Two particles of charge −1 and one of charge 3 in a parabolic dot, at coupling 0.02

In the 3D continuum and in oscillator units, H = Σ (pᵢ² + rᵢ²)/2 + 0.02Σ qᵢqⱼ/rᵢⱼ, with each pair counted once, q = −1 for two particles and q = 3 for one, and no exchange symmetry imposed. Bound the lowest energy E.

Final and intermediate bounds are rounded outwards (lower ones down, upper ones up). Gaps come from the printed numbers.

1. Hall and Post's identity. Σ pᵢ² = ((Σ pᵢ)² + Σ (pᵢ − pⱼ)²)/3, and the same holds for positions. A pair has r = rᵢⱼ, −i∇ = (pᵢ − pⱼ)/2 and g = (3/2)qᵢqⱼ times the coupling. H is the centre of mass, at 3/2, plus 2/3 of a sum over pairs of h = −∇² + r²/4 + g/r, with g = 0.03 for one −− pair and −0.09 for two +− pairs. Replacing each h by its lowest level bounds E from below. That is an s level, so only s levels count here. At g = 0 the first two are 3/2 and 7/2. In the first, ⟨1/r⟩ = √(2/π), which is between 0.79788 and 0.79789, ⟨r⟩ is twice that, and 1/r has the variance 1 − 2/π < 0.3634.

2. Shared kinetic energy and Bazley. An attraction can take a share t of the kinetic energy, which makes a hydrogen atom at −g²/(4t) and leaves an oscillator scaled by √(1 − t). By Cauchy–Schwarz, a repulsion lifts the lowest level by at least g/⟨r⟩, up to the next s level (Bazley).
g = 0.03: h ≥ 1.5 + min(0.03/(2·0.79789), 2) ≥ 1.5187995
g = −0.09: h ≥ 1.5·√0.95 − 0.09²/(4·0.05) ≥ 1.4215191
So E ≥ 3/2 + (2/3)·1.5187995 + (4/3)·1.4215191 ≥ 4.407891.

3. Temple's inequality. In the ground state at g = 0, h has the mean 3/2 + g√(2/π) and the variance g²(1 − 2/π). If the mean is below the second s level, the lowest is at least mean − variance/(second − mean). A repulsion only raises levels, and for an attraction, Weyl's inequality bounds the second s level by the oscillator's second plus the atom's first.
g = 0.03: the second s level is at least 3.5, and the mean is between 1.5239365 and 1.5239366, so h ≥ 1.5239365 − 0.3634·0.03²/(3.5 − 1.5239366) ≥ 1.5237709.
g = −0.09: the second s level is at least 3.5·√0.966 − 0.09²/(4·0.034) ≥ 3.380, and the mean is between 1.4281903 and 1.4281904, so h ≥ 1.4281903 − 0.3634·0.09²/(3.380 − 1.4281904) ≥ 1.4266821.
So E ≥ 3/2 + (2/3)·1.5237709 + (4/3)·1.4266821 ≥ 4.418090.

4. A squeezed Gaussian. Any state's mean energy bounds E from above. Take the ground state without charges, and multiply the variance of each relative (Jacobi) mode by some u, which makes its energy 0.75(u + 1/u). A pair whose variance is multiplied by s has ⟨1/r⟩ = √(2/π)/√s. A like pair has its group's factor. The variance of a +− pair comes from each particle's offset from its group's centre, with the share (n − 1)/(2n) for a group of n, and the rest from the centres' separation. Take u = 0.997 for the mode within the negative charges and 0.976 for the motion of one sign against the other. A +− pair's variance is then multiplied by (1/4)·0.997 + (3/4)·0.976 = 0.98125.
The relative oscillators give 0.75·(0.997 + 1/0.997 + 0.976 + 1/0.976) ≤ 3.0004494, and the charges 0.02·√(2/π)·(1/√0.997 − 6/√0.98125) ≤ −0.0806749. So E ≤ 3/2 + 3.0004494 − 0.0806749 ≤ 4.419775.

Result: 4.418090 ≤ E ≤ 4.419775. Relative to the attraction in the free ground state, 2·0.06·√(2/π) ≈ 0.0957, the gaps are 12.4% (shared kinetic energy and Bazley) and 1.8% (Temple). So the charges lower the energy from 9/2.

Second case. H = Σ (pᵢ² + rᵢ²)/2 + 0.06Σ qᵢqⱼ/rᵢⱼ, with each pair counted once, q = −1 for two particles and q = 3 for one, and no exchange symmetry imposed.

1. Hall and Post's identity. H is the centre of mass, at 3/2, plus 2/3 of a sum over pairs of h = −∇² + r²/4 + g/r, with g = 0.09 for one −− pair and −0.27 for two +− pairs.

2. Shared kinetic energy and Bazley.
g = 0.09: h ≥ 1.5 + min(0.09/(2·0.79789), 2) ≥ 1.556398
g = −0.27: h ≥ 1.5·√0.85 − 0.27²/(4·0.15) ≥ 1.261431
So E ≥ 3/2 + (2/3)·1.556398 + (4/3)·1.261431 ≥ 4.21950.

3. Temple's inequality.
g = 0.09: the second s level is at least 3.5, and the mean is between 1.571809 and 1.571810, so h ≥ 1.571809 − 0.3634·0.09²/(3.5 − 1.571810) ≥ 1.570282.
g = −0.27: the second s level is at least 3.5·√0.9 − 0.27²/(4·0.1) ≥ 3.138, and the mean is between 1.284571 and 1.284572, so h ≥ 1.284571 − 0.3634·0.27²/(3.138 − 1.284572) ≥ 1.270277.
So E ≥ 3/2 + (2/3)·1.570282 + (4/3)·1.270277 ≥ 4.24055.

4. A squeezed Gaussian. Take u = 0.99 for the mode within the negative charges and 0.93 for the motion of one sign against the other. A +− pair's variance is then multiplied by (1/4)·0.99 + (3/4)·0.93 = 0.945.
The relative oscillators give 0.75·(0.99 + 1/0.99 + 0.93 + 1/0.93) ≤ 3.004028, and the charges 0.06·√(2/π)·(1/√0.99 − 6/√0.945) ≤ −0.247364. So E ≤ 3/2 + 3.004028 − 0.247364 ≤ 4.25667.

Result: 4.24055 ≤ E ≤ 4.25667. Relative to the attraction in the free ground state, 2·0.18·√(2/π) ≈ 0.287, the gaps are 13.0% (shared kinetic energy and Bazley) and 5.6% (Temple). So the charges lower the energy from 9/2.

Third case. H = Σ (pᵢ² + rᵢ²)/2 + 0.1Σ qᵢqⱼ/rᵢⱼ, with each pair counted once, q = −1 for two particles and q = 3 for one, and no exchange symmetry imposed.

1. Hall and Post's identity. H is the centre of mass, at 3/2, plus 2/3 of a sum over pairs of h = −∇² + r²/4 + g/r, with g = 0.15 for one −− pair and −0.45 for two +− pairs.

2. Shared kinetic energy and Bazley.
g = 0.15: h ≥ 1.5 + min(0.15/(2·0.79789), 2) ≥ 1.59399
g = −0.45: h ≥ 1.5·√0.76 − 0.45²/(4·0.24) ≥ 1.09673
So E ≥ 3/2 + (2/3)·1.59399 + (4/3)·1.09673 ≥ 4.0249.

3. Temple's inequality.
g = 0.15: the second s level is at least 3.5, and the mean is between 1.61968 and 1.61969, so h ≥ 1.61968 − 0.3634·0.15²/(3.5 − 1.61969) ≥ 1.61533.
g = −0.45: the second s level is at least 3.5·√0.84 − 0.45²/(4·0.16) ≥ 2.891, and the mean is between 1.14095 and 1.14096, so h ≥ 1.14095 − 0.3634·0.45²/(2.891 − 1.14096) ≥ 1.09890.
So E ≥ 3/2 + (2/3)·1.61533 + (4/3)·1.09890 ≥ 4.0420.

4. A squeezed Gaussian. Take u = 0.98 for the mode within the negative charges and 0.9 for the motion of one sign against the other. A +− pair's variance is then multiplied by (1/4)·0.98 + (3/4)·0.9 = 0.92.
The relative oscillators give 0.75·(0.98 + 1/0.98 + 0.9 + 1/0.9) ≤ 3.00864, and the charges 0.1·√(2/π)·(1/√0.98 − 6/√0.92) ≤ −0.41851. So E ≤ 3/2 + 3.00864 − 0.41851 ≤ 4.0902.

Result: 4.0420 ≤ E ≤ 4.0902. Relative to the attraction in the free ground state, 2·0.3·√(2/π) ≈ 0.479, the gaps are 13.6% (shared kinetic energy and Bazley) and 10.1% (Temple). So the charges lower the energy from 9/2.